Casimir inequalities for a spin-(½, 1, 3/2) Heisenberg strip with three sites, one square and two pentagons per cell

Each cell n ∈ ℤ has spins aₙ, bₙ and cₙ of lengths ½, 1 and 3/2 (ħ = 1), and

H = Σₙ [2 (aₙ·cₙ + aₙ·bₙ₊₁ + bₙ·cₙ₊₁ + cₙ·aₙ₊₂) + aₙ·aₙ₊₁].

Bound the ground-state energy per cell, e, in exact rationals by adding angular momenta.

Bounds are rounded outwards (lower ones down, upper ones up), but a fraction's decimal after ≈ is rounded to the nearest. The gap and percentages come from the printed bounds.

Averaged over n, let x = ⟨aₙ·cₙ⟩, y = ⟨aₙ·aₙ₊₁⟩, z = ⟨aₙ·bₙ₊₁⟩, u = ⟨bₙ·cₙ₊₁⟩ and v = ⟨cₙ·aₙ₊₂⟩, so that e = 2x + y + 2z + 2u + 2v. A block here is two groups of spins, with one coupling inside each and one between them. The pairs in a group of total length A add up to [A(A + 1) − Σs(s + 1)]/2, and groups of lengths A ≥ B have a scalar product in [−B(A + 1), AB]. A block's lowest level is a linear inequality on the means, and a linear program combines these.

Single bonds give x ≥ −5/4, y ≥ −3/4, z ≥ −1, u ≥ −5/2 and v ≥ −5/4, so e ≥ −5/2 − 3/4 − 2 − 5 − 5/2 = −51/4 = −12.75.

Blocks of three spins:
- a₃·(c₁ + c₃) ≥ −½×(3 + 1), so x + v ≥ −2 (the last optimum had −5/2).
- a₂·(a₁ + a₃) ≥ −½×(1 + 1), so y ≥ −1/2 (was −3/4).
- b₂·(a₁ + c₃) ≥ −1×(2 + 1), so z + u ≥ −3 (was −7/2).
Then e = 2(x + v) + y + 2(z + u) ≥ −4 − 1/2 − 6 = −21/2 = −10.5. An optimal point is x = −1, y = −1/2, z = −1/2, u = −5/2, v = −1.

Blocks of four spins:
- a₃·(c₁ + a₂ + c₃) ≥ −½×(7/2 + 1), so x + y + v ≥ −9/4 (was −5/2).
Then e = (x + y + v) + (x + v) + 2(z + u) ≥ −9/4 − 2 − 6 = −41/4 = −10.25. An optimal point is x = −5/4, y = −1/4, z = −1/2, u = −5/2, v = −3/4. Such blocks of five or six gain nothing in x, y, z, u and v alone.

Bring in the uncoupled p = ⟨bₙ·aₙ₊₁⟩ and q = ⟨aₙ·aₙ₊₂⟩, which must cancel in the end:
- a₃·(c₁ + a₂ + c₃ + b₄) ≥ −½×(9/2 + 1), so x + y + z + v ≥ −11/4.
- a₃·(c₁ + a₂ + c₃ + a₄ + b₄) ≥ −½×(5 + 1), so x + 2y + z + v ≥ −3.
- With a₂ + c₂ of length 1 or 2, (b₁ + a₄)·(a₂ + c₂) + a₂·c₂ is at least −5/2 − 5/4 = −15/4 or −9/2 + 3/4 = −15/4, so x + u + v + p + q ≥ −15/4.
- With a₁ + b₂ of length ½ or 3/2, −3 a₃·(a₁ + b₂) + a₁·b₂ is at least −3/4 − 1 = −7/4 or −9/4 + 1/2 = −7/4, so z − 3p − 3q ≥ −7/4.
Then e = (3/5)(x + y + z + v) + (1/5)(x + 2y + z + v) + (6/5)(x + u + v + p + q) + (4/5)(z + u) + (2/5)(z − 3p − 3q) ≥ −33/20 − 3/5 − 9/2 − 12/5 − 7/10 = −197/20 = −9.85. An optimal point is x = −21/20, y = −1/4, z = −7/10, u = −23/10, v = −3/4, p = 1/3, q = 1/60.

All two-group blocks of up to six among nine consecutive spins (ordered a₁, b₁, c₁, a₂, …), with 24 unknowns, give e ≥ −9.3087 from 24 inequalities, a separate certificate that is not printed. The uncoupled p and q were picked with hindsight, by trying subsets of the means in this program's certificate.

From above, take products of blocks in which two groups at full length are coupled to their least total spin. The projection theorem gives the moments, and a bond between blocks has their product. Periods of 1, 2 and 3 cells were searched.
- Single spins, repeated every two cells: point a₁, b₂, c₂ up and b₁, c₁, a₂ down. Then x = −3/4, y = −1/4, z = 1/2, u = −3/2 and v = −3/4, so e ≤ −21/4 = −5.25.
- Pairs, repeated every two cells: couple c₂ with b₁ to total spin ½, pointing up, so that ⟨b₁·c₂⟩ = −5/2, ⟨cᶻ₂⟩ = 5/6 and ⟨bᶻ₁⟩ = −1/3; likewise c₃ with b₂, pointing down; point a₁ up and a₂ down. Then x = −5/12, y = −1/4, z = 1/6, u = −5/2 and v = −5/12, so e ≤ −79/12 ≈ −6.5833.
- Up to five spins, repeated every cell: couple b₁ + a₂ (spin 3/2) with c₂ to a singlet, so that ⟨b₁·c₂⟩ = −5/2 and ⟨a₂·c₂⟩ = −5/4. Then x = −5/4, y = 0, z = 0, u = −5/2 and v = 0, so e ≤ −15/2 = −7.5.

Numerically, locally translation-invariant density matrices on 8 spins certify e ≥ −9.841 (2 s for the best cluster tried), and a matrix-product state of bond dimension 32 certifies e ≤ −8.131 (2 s). The gap between the rational bounds −9.3087 (from all two-group blocks) and −15/2 is 1.81, about 22% of |e| ≈ 8.131.

The matrix-product state has x = −0.5662, y = −0.1340, z = 0.0022, u = −2.4216, v = −1.0131, p = 0.3221 and q = 0.1113 (uncertified). Its excess over −197/20, which includes its own error, is the sum of each inequality's slack times its multiplier:

inequality | slack | multiplier | product
x + y + z + v ≥ −11/4 | 1.0389 | 3/5 | 0.6233
x + 2y + z + v ≥ −3 | 1.1549 | 1/5 | 0.2310
x + u + v + p + q ≥ −15/4 | 0.1825 | 6/5 | 0.2190
z + u ≥ −3 | 0.5806 | 4/5 | 0.4645
z − 3p − 3q ≥ −7/4 | 0.4520 | 2/5 | 0.1808

These products, from the rounded means, add up to 1.7186.

With coupling J on the x, z, u and v bonds, e = Jx + y + Jz + Ju + Jv. Leaving out the uncoupled pairs, the inequalities above give:

J | optimal x, y, z, u, v | e ≥
0 to 1/2 | −3/4, −1/2, −1/2, −5/2, −3/4 | −1/2 − (9/2)J
1/2 to 4 | −3/4, −1/4, −1/2, −5/2, −5/4 | −1/4 − 5J